Density-matrix conditions for a heptagonal bipyramid in the Hubbard model

The nine sites have one orbital each, and the 21 bonds are 1–2–…–8, 1–7, 1–8, 1–9, 2–8, 2–9, 3–8, 3–9, 4–8, 4–9, 5–8, 5–9, 6–8, 6–9 and 7–9. The Hamiltonian is H = −Σ tᵢⱼhᵢⱼ + U Σ nᵢ↑nᵢ↓, where hᵢⱼ = Σσ (c†ᵢσ cⱼσ + h.c.) hops along a bond. The hopping tᵢⱼ is 0.5 on 1–2, 1–7, 2–3, 3–4, 4–5, 5–6 and 6–7, and 1 on the other bonds, with U = 4.

We bound E₀, the lowest energy of this finite lattice model with nine electrons and any spin, by minimizing ⟨H⟩ under conditions that every two-electron density matrix obeys. The dual solutions are verified in interval arithmetic.

Bounds are rounded outwards (lower ones down, upper ones up, after a tiny safety margin that can shift even round values). Gaps, gains and their percentages come from the printed numbers.

The one-electron levels are −4.275, −0.623 (twice), 0, 0.223 (twice), 0.901 (twice) and 3.275, so nine free electrons leave an open shell, with one in the two orbitals at 0.223. The best determinant found, with Sᶻ = 5/2, gives E₀ ≤ −4.735 and a Lanczos vector of spin 1/2 over 15,876 determinants gives E₀ ≤ −5.059, a correlation energy of 0.324.

Averaged over spin rotations and the 28 permutations of the sites that preserve H, the one- and two-electron density matrices have 129 distinct entries, which fix ⟨H⟩ and are tied by ⟨Σnᵢ⟩ = 9 and ⟨c†c(Σnᵢ − 9)⟩ = 0. Condition D asks for ⟨A†A⟩ ≥ 0 for every combination A of products cc, which gives blocks of 45 singlet and 36 triplet pairs. Alone, it lets all 36 electron pairs take the ground state of two electrons with the one-body terms divided by 8. That energy is at least −0.9396 for a singlet and −0.6124 for a triplet, so E₀ ≥ 36×(−0.9396) = −33.8256. This puts 8.25 electrons in one orbital.

Q does the same for c†c†, and G for c†c less a constant, with 81 charge and 81 spin operators. T1 and T2 ask for ⟨A†A + AA†⟩ ≥ 0 with A made of ccc or of c†cc, in which three-electron terms cancel; T2 has 729 spin-½ and 324 spin-3/2 operators. Symmetry splits the blocks further.

conditions | largest block | seconds | E₀ ≥ | gap/correlation energy
DQ | 22 | 0.1 | −7.170 | 652%
DG | 35 | 0.2 | −6.181 | 346%
DQG | 35 | 0.3 | −5.997 | 290%
DQG + T1 | 90 | 0.8 | −5.580 | 161%
DQG + T2 terms within a bond | 50 | 0.4 | −5.980 | 284%
DQG + T2 terms on any two sites | 95 | 0.6 | −5.840 | 241%
DQG + T1 + T2 | 275 | 11 | −5.429 | 114%
DQG at Sᶻ = ½, without the spin average | 69 | 1.3 | −5.919 | 265%

The optima found violate the missing conditions by these lowest eigenvalues, for A with a unit vector of coefficients over distinct products of spin orbitals.

optimum | Q (singlet, triplet) | G (charge, spin) | T1 (spin ½, 3/2) | T2 (spin ½, 3/2)
D | −3.3, −3.3 | −5.1, −29 | −3.4, −3.3 | −29, −29
DQ | imposed | −0.42, −0.52 | −0.16, −0.11 | −0.57, −0.58
DG | −0.14, −0.012 | imposed | −0.16, −0.029 | −0.26, −0.10
DQG | imposed | imposed | −0.10, −0.024 | −0.13, −0.073
DQG + T1 | imposed | imposed | imposed | −0.021, −0.020

A most violated T2 operator at the DQG optimum has 1%, 48% and 51% of its weight on one, two and three sites. Of the 0.568 that T1 and T2 gain together, T1 alone brings 73% and T2 within bonds 3%. Taking one block out of DQG lowers its unrounded bound by 0.314 for G's spin block, 0.181 for Q's singlets, 0.159 for D's singlets, 0.056 for G's charge block and 0.003 for Q's triplets, and by under 0.001 for D's triplets. Some of the uncertified optimal moments compare with the symmetry-averaged trial state's as follows.

moment | DQ | DQG | all five | trial state
⟨n₁⟩ | 1.004 | 1.007 | 1.006 | 1.010
⟨n₈⟩ | 0.987 | 0.976 | 0.978 | 0.966
⟨n₁↑n₁↓⟩ | 0.052 | 0.070 | 0.081 | 0.087
⟨n₈↑n₈↓⟩ | 0.059 | 0.081 | 0.097 | 0.102
⟨h₁₂⟩ | 0.714 | 0.567 | 0.529 | 0.494
⟨h₁₈⟩ | 0.471 | 0.474 | 0.473 | 0.470
⟨S₁·S₂⟩ | −0.392 | −0.137 | −0.142 | −0.138
⟨S₁·S₈⟩ | −0.168 | −0.111 | −0.112 | −0.126
natural occupation 4 | 1.077 | 1.039 | 1.032 | 1.000
natural occupation 5 | 0.960 | 0.979 | 0.963 | 0.994
natural occupation 6 | 0.960 | 0.979 | 0.963 | 0.994

As U varies, the first three rungs give these lower bounds.

U | best determinant | trial spin | E₀ ≤ | DQ | DG | DQG | last gap/correlation energy
−4 | −21.849 | 1/2 | −22.602 | −144.001 | −24.224 | −24.174 | 209%
1 | −8.624 | 1/2 | −8.763 | −9.235 | −8.982 | −8.907 | 104%
2 | −6.727 | 1/2 | −7.229 | −8.355 | −7.787 | −7.663 | 86%
4 | −4.735 | 1/2 | −5.059 | −7.170 | −6.181 | −5.997 | 290%
8 | −3.082 | 5/2 | −3.323 | −5.736 | −4.341 | −4.171 | 352%
16 | −1.692 | 5/2 | −1.896 | −4.209 | −2.663 | −2.561 | 326%